Moment hierarchy for the spin-1/2 Heisenberg model on the pendant-spin triakis triangular lattice, J = (1, 1, 1, 1)

Spins 1/2 sit on the infinite triakis triangular lattice with one extra site hanging from every site. Its 2D cell has six sites (A, B1, B2, C, D1, D2), and A(1,0) is A shifted by (1,0) cells. Each cell's twelve bonds form four symmetry classes:
class 1, J₁ = 1: A–A(1,0), A–A(0,1), A–A(1,−1) (making a connected net)
class 2, J₂ = 1: A–B1, A–B1(−1,0), A–B1(0,−1), A–B2, A–B2(1,0), A–B2(0,1) (making a connected net)
class 3, J₃ = 1: A–C (to the pendant sites, making dimers)
class 4, J₄ = 1: B1–D1, B2–D2 (to the pendant sites, making dimers)
H = Σ J Sᵢ·Sⱼ counts each bond once, with ħ = 1. Bound the ground-state energy per site, e.

Bounds and proved ranges are rounded outwards (lower ends down, upper ends up), and a tiny safety margin can shift even round values. Gaps and percentages come from the printed numbers.

Let c₁, c₂, c₃, c₄ be the means of ⟨S·S⟩ over each class. Then e = 0.5 c₁ + c₂ + (1/6)c₃ + (1/3)c₄. Adding angular momenta shows 2c₁ + c₃ ≥ −5/4 on a three-arm star (A, C, A(1,0), A(−1,0)), 3c₂ + c₄ ≥ −3/2 on a four-arm star (B1, A, D1, A(1,0), A(0,1)) and 6c₁ + c₃ ≥ −9/4 on a seven-arm star (A, C, A(1,0), A(−1,0), A(0,1), A(0,−1), A(1,−1), A(−1,1)). Multiplying by 0.125, 1/3 and 1/24 and summing gives e ≥ −0.7500.

Any state bounds e from above. These repeat a unit along the given cell vectors, perhaps with commuting or disjoint gates on top, so that interval arithmetic can evaluate them on the infinite lattice.
optimized unit | repeated by | e ≤
twelve unentangled spins | (1,0) (1,−2) | −0.2708
twelve spins with 24 commuting gates exp(−iθSᶻSᶻ), one a bond, in local axes | (1,0) (1,−2) | −0.4122
one 12-site cluster | (1,0) (1,−2) | −0.4266
one 16-site and one 2-site cluster joined by two 4-site gates | (1,0) (1,−3) | −0.4337

The matrix ⟨P†Q⟩ over any list of operators is positive semidefinite in every state. A ground state averaged over symmetries keeps its energy, so entries can be equated under translations and 12 point operations, and many vanish or coincide by spin symmetries and time reversal. Optimizing over the remaining entries, or moments, is a semidefinite program, whose dual certificate is verified in interval arithmetic. Lists are centred on A, B1, C and D1, with 1 included, and reach is the sum of an operator's sites' distances from the centre, in bonds. For example, with A, A(1,0), B1 as sites 0 to 2, the matrix's real part, summed over components, includes
P \ Q | S₀ | S₁ | S₂ | iS₀×S₁ | iS₀×S₂
S₀ | 3/4 | c₁ | c₂ | −c₁ | −c₂
S₁ | c₁ | 3/4 | c₂ | c₁ | 0
S₂ | c₂ | c₂ | 3/4 | 0 | c₂
iS₀×S₁ | −c₁ | c₁ | 0 | 3/8 − (1/2)c₁ | (1/2)c₂
iS₀×S₂ | −c₂ | 0 | c₂ | (1/2)c₂ | 3/8 − (1/2)c₂

rung | operators added (how many at each centre) | moments | e ≥ | relative gap to −0.4337 | uncertified c₁, c₂, c₃, c₄ | seconds
1 | Sᵢ to reach 1 (14+5+2+2) | 14 | −0.8126 | 87% | 0.12, −0.50, −0.75, −0.75 | <0.1
2 | Sᵢ to reach 2 (56+29+14+5) | 67 | −0.8126 | 87% | 0.12, −0.50, −0.75, −0.75 | <0.1
3 | Sᵢ·Sⱼ on bonds to reach 3 (85+37+13+4) | 201 | −0.6023 | 39% | −0.09, −0.26, −0.64, −0.59 | 0.2
4 | Sᵢ×Sⱼ on bonds to reach 2 (31+7+1+1) | 249 | −0.4831 | 11% | −0.08, −0.14, −0.51, −0.64 | 0.3
5 | rank-2 SᵢSⱼ on bonds to reach 2 (31+7+1+1) | 249 | −0.4831 | 11% | −0.08, −0.14, −0.51, −0.64 | 0.3
6 | products of spins two steps apart to reach 2 (306+81+36+9) | 1335 | −0.4797 | 11% | −0.08, −0.14, −0.50, −0.66 | 4
7 | Sᵢ to reach 3 (134+89+56+29); Sᵢ·Sⱼ on bonds to reach 4 (127+67+31+7); rank-2 SᵢSⱼ on bonds to reach 4 (127+67+31+7); three-spin products to reach 2 (312+24+0+0) | 4090 | −0.4770 | 10% | −0.06, −0.14, −0.52, −0.65 | 58
Rank 2 is the symmetric traceless part of the tensor product, and pairs two steps apart get all three products. Three-spin products live on connected triples, as Sᵢ(Sⱼ·Sₖ) and Sᵢ·(Sⱼ×Sₖ). The levels of a two-arm star require c₂ + c₃ ≥ −1, but rungs 1 and 2 have −1.25 and −1.25. Rung 3 has −0.90.

Starting from rung 6's −0.4797, each group of operators is either dropped or extended by one shell, and the extensions' gains were used to choose rung 7:
operators | e ≥ if dropped | next reach (how many) | moments | e ≥ if extended
Sᵢ | −0.4801 | 3 (134+89+56+29) | 1431 | −0.4773
Sᵢ·Sⱼ on bonds | −0.4797 | 4 (127+67+31+7) | 1640 | −0.4797
Sᵢ×Sⱼ on bonds | −0.4801 | 3 (85+37+13+4) | 1889 | −0.4777
rank-2 SᵢSⱼ on bonds | −0.4797 | 3 (85+37+13+4) | 1889 | −0.4797
products of spins two steps apart | −0.4831 | not run | – | –
three-spin products | absent | 2 (312+24+0+0) | 1335 | −0.4789
Dropping products of spins two steps apart costs most, 0.0034 or 7.4% of that rung's gap. Of the extensions that were run, that of Sᵢ gains most, 0.0024 or 5.2% of that rung's gap. Adding Sᵢ·Sⱼ on bonds gained 0.2103 at first, but none of that is lost by dropping them now.

Rung 7 raises the −0.7500 worked out above to −0.4770, with a separate certificate that isn't printed. So −0.4770 ≤ e ≤ −0.4337, which is 0.1629 to 0.2062 below the unentangled state's −0.2708. Minimizing and maximizing a mean under rung 6 and e ≤ −0.4337 bounds it too.
symmetry-averaged mean | rung 7, uncertified | best trial state | proved range
c₁ | −0.062 | 0.006 | −0.198 to 0.160
c₂ | −0.142 | −0.126 | −0.291 to −0.015
c₃ | −0.517 | −0.583 | not run
c₄ | −0.653 | −0.642 | ≤ −0.393
S·S on A–D1 (2 steps) | 0.112 | not run | −0.012 to 0.214
S·S on A–B1(1,−1) (2 steps) | 0.025 | not run | −0.202 to 0.213
S·S on A–D1(1,−1) (3 steps) | −0.028 | not run | ≥ −0.339
S·S on A–D1(1,0) (3 steps) | −0.002 | not run | not run
S·S on A–D1(2,−1) (4 steps) | −0.001 | not run | not run

At other values of the spin S, rung 6 and a state with commuting gates, its repeating unit and angles chosen afresh for each row, give these bounds, beside the rung's uncertified means, all divided by S²:
S | e/S² ≥ | e/S² ≤ | relative gap | c₁ | c₂ | c₃ | c₄ | S·S on A–D1
1 | −1.4814 | −1.3195 | 12% | −0.05 | −0.66 | −1.45 | −1.64 | 0.57
3/2 | −1.3470 | −1.2356 | 9.0% | 0.04 | −0.69 | −1.30 | −1.39 | 0.62
2 | −1.2811 | −1.1957 | 7.1% | 0.08 | −0.69 | −1.23 | −1.28 | 0.63
5/2 | −1.2417 | −1.1724 | 5.9% | 0.10 | −0.69 | −1.18 | −1.21 | 0.64
3 | −1.2155 | −1.1571 | 5.0% | 0.11 | −0.69 | −1.15 | −1.18 | 0.65